Two coupled potential curves

(a) A particle on the line with two internal states has H = −d²/dx² + [[V₁, C], [C, V₂]] (ħ²/2m = 1), with V₁ = x² + 2x, V₂ = x² − 4x + 1 and C = 5. Enclose its lowest energy E₀.
(b) As in (a), with V₁ = x² + 4x.

Bounds are rounded outwards (lower ones down, upper ones up). Gaps and percentages come from the rounded numbers as printed.

(a) Each channel obeys −d²/dx² ≥ W′ − W² with a W of its own. So with Uᵢ = Vᵢ + Wᵢ′ − Wᵢ², H ≥ E if U₁ > E and (U₁ − E)(U₂ − E) ≥ C² everywhere.

The uncoupled oscillators' W₁ = x + 1 and W₂ = x − 2 give the constants 0 and −2, so E₀ ≥ −1 − √(1² + 25) = −1 − √26 > −6.0991.

Take W₁ = W₂ = x/2 − 3/4, and E = −47/10. Then
  U₁ − E = 3x²/4 + 11x/4 + 371/80 = (3/4)(x + 11/6)² + 127/60
  U₂ − E = 3x²/4 − 13x/4 + 451/80
  (U₁ − E)(U₂ − E) − C² = 9x⁴/16 − 3x³/8 − 197x²/160 + 69x/160 + 7321/6400 = (9/16)(x² − x/3 − 5/4)² + (9/80)(x − 1/6)² + 419/1600
so E₀ ≥ −47/10 = −4.7.

Take W₁ = x/2 − 1/4 and W₂ = 4x/5 − 11/10, and E = −9/2. Then
  U₁ − E = 3x²/4 + 9x/4 + 79/16 = (3/4)(x + 3/2)² + 13/4
  U₂ − E = 9x²/25 − 56x/25 + 509/100
  (U₁ − E)(U₂ − E) − C² = 27x⁴/100 − 87x³/100 + 111x²/200 + 157x/400 + 211/1600 = (27/100)(x² − 29x/18 − 1/3)² + (41/1200)(x + 3/2)² + 1/40
so E₀ ≥ −9/2 = −4.5.

Upper bound. Put exp(−a(x − bᵢ)²/2) in channel i, with overlap exp(−a(b₁ − b₂)²/4). For a = 3/4, b₁ = 3/4 and b₂ = 11/8, the channels' energies are 3/8 + 2/3 + 33/16 = 149/48 and 3/8 + 2/3 − 167/64 = −301/192, and their coupling is 5e^(−75/1024). So E₀ ≤ 295/384 − √((299/128)² + 25e^(−75/512)) < −4.4327.

So −4.5000 ≤ E₀ ≤ −4.4327, a gap of 9.3% of the height above the lower adiabatic curve's minimum (0.721). Numerically (uncertified) E₀ ≈ −4.43946. On the same scale the lower bounds −6.0991, −4.7000 and −4.5000 miss it by 230%, 36% and 8.4%, and the upper by 0.94%.

(b) The uncoupled oscillators' W₁ = x + 2 and W₂ = x − 2 give the constants −3 and −2, so E₀ ≥ −5/2 − √((1/2)² + 25) = −5/2 − √101/2 > −7.525.

Take W₁ = W₂ = x/3 + 1/3, and E = −16/3. Then
  U₁ − E = 8x²/9 + 34x/9 + 50/9 = (8/9)(x + 17/8)² + 37/24
  U₂ − E = 8x²/9 − 38x/9 + 59/9
  (U₁ − E)(U₂ − E) − C² = 64x⁴/81 − 32x³/81 − 140x²/27 + 106x/81 + 925/81 = (x − 2)²[(64/81)(x + 7/4)² + 5/27] + (1/9)(x + 3)²
so E₀ ≥ −16/3 > −5.334.

Take W₁ = 2x/3 + 1 and W₂ = x/3 − 1/3, and E = −5. Then
  U₁ − E = 5x²/9 + 8x/3 + 14/3 = (5/9)(x + 12/5)² + 22/15
  U₂ − E = 8x²/9 − 34x/9 + 56/9
  (U₁ − E)(U₂ − E) − C² = 40x⁴/81 + 22x³/81 − 200x²/81 − 28x/27 + 109/27 = (x − 3/2)²[(40/81)(x + 71/40)² + 4831/39960] + (1/444)(x + 65/6)²
so E₀ ≥ −5.

For a = 2/3, b₁ = −4/3 and b₂ = −1/3, the channels' energies are 1/3 + 3/4 − 32/9 = −89/36 and 1/3 + 3/4 + 22/9 = 127/36, and their coupling is 5e^(−1/6). So E₀ ≤ 19/36 − √(3² + 25e^(−1/3)) < −4.660.

So −5.000 ≤ E₀ ≤ −4.660, a gap of 45% of the height above the lower adiabatic curve's minimum (0.750). Numerically (uncertified) E₀ ≈ −4.7116. On the same scale the lower bounds −7.525, −5.334 and −5.000 miss it by 375%, 83% and 38%, and the upper by 6.9%.